Weighted cluster bounds for the ionic Hubbard model on a chain with pentagons and four sites per cell at n = 1

Spin-½ electrons move on an infinite one-dimensional lattice with sites A, B, C and D in each cell. Each cell's bonds, with the far end's cell offset in brackets, are of four types:
  α: A–C, A–C(1)
  β: A–D
  γ: B–C
  δ: B–B(1)
Coordination numbers are 3 for A, B and C, and 1 for D.

  H = −Σ_bonds t T_ij + Σ_sites [U d_i + ε n_i],

with T_ij = Σ_σ (c†_iσ c_jσ + h.c.), n_i = n_i↑ + n_i↓ and d_i = n_i↑ n_i↓. Here t = 1 and U = 10; ε = −3 on A; ε = 3 on B, C and D. There is n = 1 electron per site, and e is the ground-state energy per site. How well do clusters of 2 to 7 sites, and stars, bound e from below?

Bounds are rounded outwards (lower ones down, upper ones up), and levels are rounded down unless marked “about”. Unless stated otherwise, gaps and percentages come from the printed numbers.

Single bonds. Sharing each site's terms equally among its bonds writes H − μ Σ n_i, with μ = 8, as a sum of two-site operators h.
  α, 2 per cell (1 = A, 2 = C): h = −T_12 + (10/3)(d_1 + d_2) − (11/3) n_1 − (5/3) n_2. With N = 0 to 4 electrons the lowest levels are 0, −8/3 − √2 ≥ −4.0809, −6.4571, −14/3 − √2 ≥ −6.0809 and −4.
  β, 1 per cell (1 = A, 2 = D): h = −T_12 + (10/3) d_1 + 10 d_2 − (11/3) n_1 − 5 n_2. The levels are 0, −13/3 − (1/3)√13 ≥ −5.5352, −9.2627, −19/3 − (1/3)√73 ≥ −9.1814 and −4.
  γ, 1 per cell (1 = B, 2 = C): h = −T_12 + (10/3)(d_1 + d_2) − (5/3)(n_1 + n_2). The levels are 0, −8/3, −5/3 − (1/3)√61 ≥ −4.2701, −8/3 and 0.
  δ, 1 per cell (1 = B, 2 = B): the same h as γ.
A cell has ⟨Σ n_i⟩ = 4, so e ≥ [2 × (−6.4571) − 9.2627 − 4.2701 − 4.2701 + 8 × 4]/4 ≥ 0.3207.

Stars. Give each site its own terms, with μ = 6, and half of each of its bonds. Its neighbours then enter through a single orbital 2, with hopping ½√(Σt²).
  A: Σt² = 3 × 1², so h = −√0.75 T_12 + 10 d_1 − 9 n_1, with lowest level −9.9288 at N = 2.
  B: Σt² = 3 × 1², so h = −√0.75 T_12 + 10 d_1 − 3 n_1, with lowest level −3.6123 at N = 2.
  C: Σt² = 3 × 1², so h = −√0.75 T_12 + 10 d_1 − 3 n_1, with lowest level −3.6123 at N = 2.
  D: Σt² = 1², so h = −0.5 T_12 + 10 d_1 − 3 n_1, with lowest level −3.2243 at N = 2.
So e ≥ [−9.9288 − 3.6123 − 3.6123 − 3.2243 + 6 × 4]/4 ≥ 0.9055.

Upper bounds come from trial states. Uncorrelated sites, filled at random so as to minimize just the on-site terms, have energy 1.5. A Hartree–Fock state (local spins up to 0.48, a net spin of 0.10 per site) gives e ≤ 1.2081. Matrix-product states of bond dimension 16, 40 and 100 give e ≤ 1.1456, 1.1368 and 1.1346. A gap is the distance from a lower bound to 1.1346, relative to the energy 1.5 − 1.1346 = 0.3654 gained over the uncorrelated sites.

Anderson's clusters. Averaging a ground state over the lattice's symmetries keeps its energy and gives equivalent terms equal means. So if a cluster operator h has the same total coefficient, for each type of term, as one cell of H − μ Σ n_i, then 4e − 4μ = ⟨h⟩, which is at least the lowest level λ of h over all sectors of particle number and Sᶻ. Each bound has its own best μ, and a cluster's means refer to a mixture of the lowest states of h with the right density. Several clusters (I, II, …) may share h, and then their λ add. In equal sharing, each of them counts once for every symmetric copy that it has per cell. The table gives the lower bound on e when each total is shared equally, and when the shares are optimized. Sites are named by position, so B1 is site B of cell 1.
row | sites | shape | bonds | largest sector | equal weights | optimized | gap | seconds
(a) | A0 B0 C0; A0 C0 D0; B0 C0 B1 | path; path; path | 1α 1γ; 1α 1β; 1γ 1δ | 9 | 0.6593 | 0.7517 | 105% | 0.2
(b) | A0 B0 C0 D0; B0 B1 C1 B2; A0 C0 A1 C1 | path; star; path | 1α 1β 1γ; 1γ 2δ; 3α | 36 | 0.7845 | 0.9185 | 59% | 0.3
(c) | A0 B0 C0 D0 B1; A0 C0 D0 A1 C1; A0 B0 B1 C1 B2 | path; tree; tree | 1α 1β 1γ 1δ; 3α 1β; 1α 1γ 2δ | 100 | 0.8676 | 0.9972 | 38% | 2
(d) | A0 B0 C0 D0 B1 C1; A0 B0 A1 B1 C1 B2 | 5-ring, one dangling site; tree | 2α 1β 2γ 1δ; 2α 1γ 2δ | 400 | 0.9568 | 1.0406 | 26% | 0.8
(e) | A0 B0 C0 D0 A1 B1 C1; A0 B0 C0 D0 B1 C1 B2 | 5-ring, two dangling sites; 5-ring, two dangling sites | 3α 1β 2γ 1δ; 2α 1β 2γ 2δ | 1225 | 0.9882 | 1.0630 | 20% | 5
Optimized, (c) with 5 sites beats every equal-weight row.

Number the sites as listed, from 1. Row (a) has bonds α 13, γ 23 in I, α 12, β 13 in II and γ 12, δ 13 in III. Its optimized weights, at μ = 6.99, round to
  h on I = −0.89 T_13 − 0.42 T_23 + 2.25 d_1 − 0.02 d_2 + 6.65 d_3 − 2.04 n_1 + 0.04 n_2 − 1.81 n_3.
  h on II = −1.11 T_12 − T_13 + 7.75 d_1 + 2.76 d_2 + 10 d_3 − 7.95 n_1 − 2.16 n_2 − 3.99 n_3.
  h on III = −0.58 T_12 − T_13 + 7.68 d_1 + 2.34 d_3 + 0.59 d_2 − 3.26 n_1 − 0.77 n_3 − 0.02 n_2.
With 0, 1, 2, … electrons the lowest levels are about 0.00, −2.85, −4.695, −4.697, −4.697, −3.78, 1.26 on I; 0.00, −8.38, −12.89, −15.368, −15.368, −13.86, −7.69 on II; 0.00, −3.69, −4.892, −4.888, −4.31, −2.30, 2.51 on III. The proved minima give e ≥ [−4.6975 − 15.3683 − 4.8918 + 6.99 × 4]/4 = 0.7506. A separate certificate, not shown, has less rounded coefficients, and its own minima over all particle numbers give 0.7517.

Row (d) has bonds α 13 16, β 14, γ 23 56, δ 25 in I and α 15 35, γ 45, δ 24 46 in II. In its certificate, at μ = 5.39, h is the sum over rows of the coefficient times the average of the operators.
operators | equal share | mean at equal shares (uncertified) | optimized coefficient, rounded
T_ij on α bonds, total −2:
  I: T_13, T_16 | 1/2 | 0.45 | −1.37
  II: T_15, T_35 | 1/2 | 0.93 | −0.63
T_ij on γ bonds, total −1:
  I: T_23, T_56 | 2/3 | 0.83 | −0.41
  II: T_45 | 1/3 | 0.43 | −0.59
T_ij on δ bonds, total −1:
  I: T_25 | 1/3 | 0.44 | −0.18
  II: T_24, T_46 | 2/3 | 0.82 | −0.82
d_i on A, total 10:
  I: d_1 | 1/3 | 0.16 | 9.07
  II: d_1, d_3 | 2/3 | 0.16 | 0.93
d_i on B, total 10:
  I: d_2, d_5 | 2/5 | 0.04 | 2.45
  II: d_2, d_6 | 2/5 | 0.03 | 1.77
  II: d_4 | 1/5 | 0.07 | 5.78
d_i on C, total 10:
  I: d_3, d_6 | 2/3 | 0.03 | 4.05
  II: d_5 | 1/3 | 0.03 | 5.95
n_i on A, total −8.39:
  I: n_1 | 1/3 | 1.13 | −7.53
  II: n_1, n_3 | 2/3 | 1.15 | −0.86
n_i on B, total −2.39:
  I: n_2, n_5 | 2/5 | 1.00 | −0.34
  II: n_2, n_6 | 2/5 | 0.99 | −0.22
  II: n_4 | 1/5 | 0.99 | −1.83
n_i on C, total −2.39:
  I: n_3, n_6 | 2/3 | 0.97 | −0.67
  II: n_5 | 1/3 | 0.84 | −1.72
The terms that leave no choice add −T_14 + 10 d_4 − 2.39 n_4 on I.
The levels are about 0.00, −7.84, −10.72, −11.43, −11.85, −12.094, −12.094, −11.26, −10.06, −8.64, −6.84, −4.06, 3.71 on I; 0.00, −2.49, −4.12, −4.60, −5.00, −5.287, −5.305, −5.301, −5.05, −4.33, −3.39, 0.41, 5.17 on II. The proved minima give e ≥ [−12.0939 − 5.3050 + 5.39 × 4]/4 ≥ 1.0402. A separate certificate with less rounded coefficients gives 1.0406. Equal weights let ⟨T_15⟩ in II exceed ⟨T_13⟩ in I by 0.48, and the optimum brings both to about 0.73.

Reweighting (d) gains 0.0838, or 47% of its gap at equal weights. By the unrounded bounds of separate runs, reweighting only n_i gives 20% of that gain, only T_ij gives 20% and only d_i gives 3%. Reweighting all but n_i gives 49%, all but T_ij gives 57% and all but d_i gives 42%.

The gap 0.0940 of (d) splits among the terms of H by the difference of their uncertified means:
term | coefficient per site | mean in the bound | in the best trial state | part of the gap
T_ij on α bonds | −0.5 | 0.7258 | 0.5267 | 0.0996
T_ij on β bonds | −0.25 | 0.7012 | 0.7538 | −0.0132
T_ij on γ bonds | −0.25 | 0.4834 | 0.4201 | 0.0158
T_ij on δ bonds | −0.25 | 0.7385 | 0.4515 | 0.0718
d_i on A | 2.5 | 0.1912 | 0.1468 | −0.1110
d_i on B | 2.5 | 0.0374 | 0.0297 | −0.0193
d_i on C | 2.5 | 0.0229 | 0.0193 | −0.0090
d_i on D | 2.5 | 0.0073 | 0.0064 | −0.0023
n_i on A | −0.75 | 1.1751 | 1.1341 | 0.0308
n_i on B | 0.75 | 0.9541 | 0.9905 | 0.0273
n_i on C | 0.75 | 0.9221 | 0.9310 | 0.0067
n_i on D | 0.75 | 0.9487 | 0.9443 | −0.0033
These approximate parts add up to 0.0939.

Result: 1.0630 ≤ e ≤ 1.1346, a gap of 20%. The lower bound comes from row (e), by a separate certificate that is not shown. The best mean-field energy found, 1.2081, is too high by 0.0735 to 0.1451.